A trapped atom with Weyl spin–orbit coupling

A spin-½ particle in three continuum dimensions has H = ½p² + ½r² + 0.75σ·p + 0.1σ·L, with Pauli matrices σ and ħ = m = 1. Enclose E, the lowest level of total angular momentum J = 1/2.

Bounds, including intermediate ones, are rounded outwards (lower ones down, upper ones up). Relative gaps and percentages come from the printed numbers.

The oscillator states (n, ℓ) in this sector have ℓ = 0 or 1, and energy 2n + ℓ + 3/2. On them σ·L = 0 and −2. The term in σ·p joins (n, 0) to (n, 1), with the squared element 0.5625(n + 3/2), and (n, 1) to (n + 1, 0), with 0.5625(n + 1). The sector is a chain with energies aᵢ and bonds bᵢ from i to i + 1:
i | n, ℓ | aᵢ | bᵢ²
0 | 0, 0 | 1.5 | 0.84375
1 | 0, 1 | 2.3 | 0.5625
2 | 1, 0 | 3.5 | 45/32
3 | 1, 1 | 4.3 | 1.125
4 | 2, 0 | 5.5 | 63/32
5 | 2, 1 | 6.3 | 1.6875
6 | 3, 0 | 7.5 | 81/32
7 | 3, 1 | 8.3 | 2.25

Cutting the chain gives upper bounds. For lower bounds, Cauchy–Schwarz trades each bond b of the tail for shifts −w and −b²/w of its two sites. If the tail then stays above ε, there are at most as many levels below ε as negative pivots dᵢ = aᵢ − ε − bᵢ²/dᵢ₊₁.

Keep 3 sites, with w alternating between 0.46 and 0.29 from b₂ on. Site 3 becomes 4.3 − 0.29 − (45/32)/0.46 ≥ 0.952, and site 4 becomes 5.5 − 0.46 − 1.125/0.29 ≥ 1.160. Every two sites these rise by 0.78 and 0.060. At ε = 0.815:
  d₂ = 2.685 − 0.46 ≈ 2.225
  d₁ = 1.485 − 0.5625/2.225 ≈ 1.23219
  d₀ = 0.685 − 0.84375/1.23219 ≈ 0.00024
With no negative pivots, E ≥ 0.815. The plain cut at ε = 0.830 has
  d₂ = 2.67
  d₁ = 1.47 − 0.5625/2.67 ≈ 1.25932584
  d₀ = 0.67 − 0.84375/1.25932584 ≈ −0.0000013
With one negative pivot, E ≤ 0.830.

Keep 6 sites, with w alternating between 0.29 and 0.36 from b₅ on. Site 6 becomes 7.5 − 0.36 − 1.6875/0.29 ≥ 1.3210344, and site 7 becomes 8.3 − 0.29 − (81/32)/0.36 ≥ 0.9787500. Every two sites these rise by 0.060 and 0.44. At ε = 0.8160630:
  d₅ = 5.483937 − 0.29 ≈ 5.193937
  d₄ = 4.683937 − (63/32)/5.193937 ≈ 4.30488928
  d₃ = 3.483937 − 1.125/4.30488928 ≈ 3.222606237
  d₂ = 2.683937 − (45/32)/3.222606237 ≈ 2.2475665915
  d₁ = 1.483937 − 0.5625/2.2475665915 ≈ 1.233666329
  d₀ = 0.683937 − 0.84375/1.233666329 ≈ 0.000000039
With no negative pivots, E ≥ 0.8160630. The plain cut at ε = 0.8160693 has
  d₅ = 5.4839307
  d₄ = 4.6839307 − (63/32)/5.48393 ≈ 4.324927
  d₃ = 3.4839307 − 1.125/4.324927 ≈ 3.2238107
  d₂ = 2.6839307 − (45/32)/3.2238107 ≈ 2.2477233
  d₁ = 1.4839307 − 0.5625/2.2477233 ≈ 1.23367748
  d₀ = 0.6839307 − 0.84375/1.23367748 ≈ −0.000000079
With one negative pivot, E ≤ 0.8160693.

In exact arithmetic, with gaps relative to the oscillator energy 1:
sites | first w | lower | upper | relative gap | seconds
1 | 0.7 | 0.79 | 1.51 | 0.72 | 0.03
2 | 0.29 | 0.801 | 0.899 | 0.098 | 0.04
3 | 0.46 | 0.815 | 0.830 | 0.015 | 0.03
4 | 0.29 | 0.8159 | 0.8173 | 0.0014 | 0.04
5 | 0.38 | 0.81606 | 0.81618 | 1.2e-4 | 0.04
6 | 0.29 | 0.8160630 | 0.8160693 | 6.3e-6 | 0.04
8 | 0.29 | 0.816063556 | 0.816063570 | 1.4e-8 | 0.04

The eigenstate's weights on sites 0 to 5 are about 0.61537, 0.34116, 0.03799, 0.00514, 3.1e-4 and 2.3e-5 (uncertified). Second-order perturbation theory from site 0 gives 1.5 − 0.84375/0.8 ≈ 0.445, which is below the best lower bound by 37% of 1.

The lowest level at four values of J:
J | without σ·p | lower | upper
1/2 | 1.5 | 0.81606 | 0.81607
3/2 | 2.6 | 1.58422 | 1.58423
5/2 | 3.7 | 2.38519 | 2.38520
7/2 | 4.8 | 3.20585 | 3.20586
Of these, J = 1/2 is the lowest.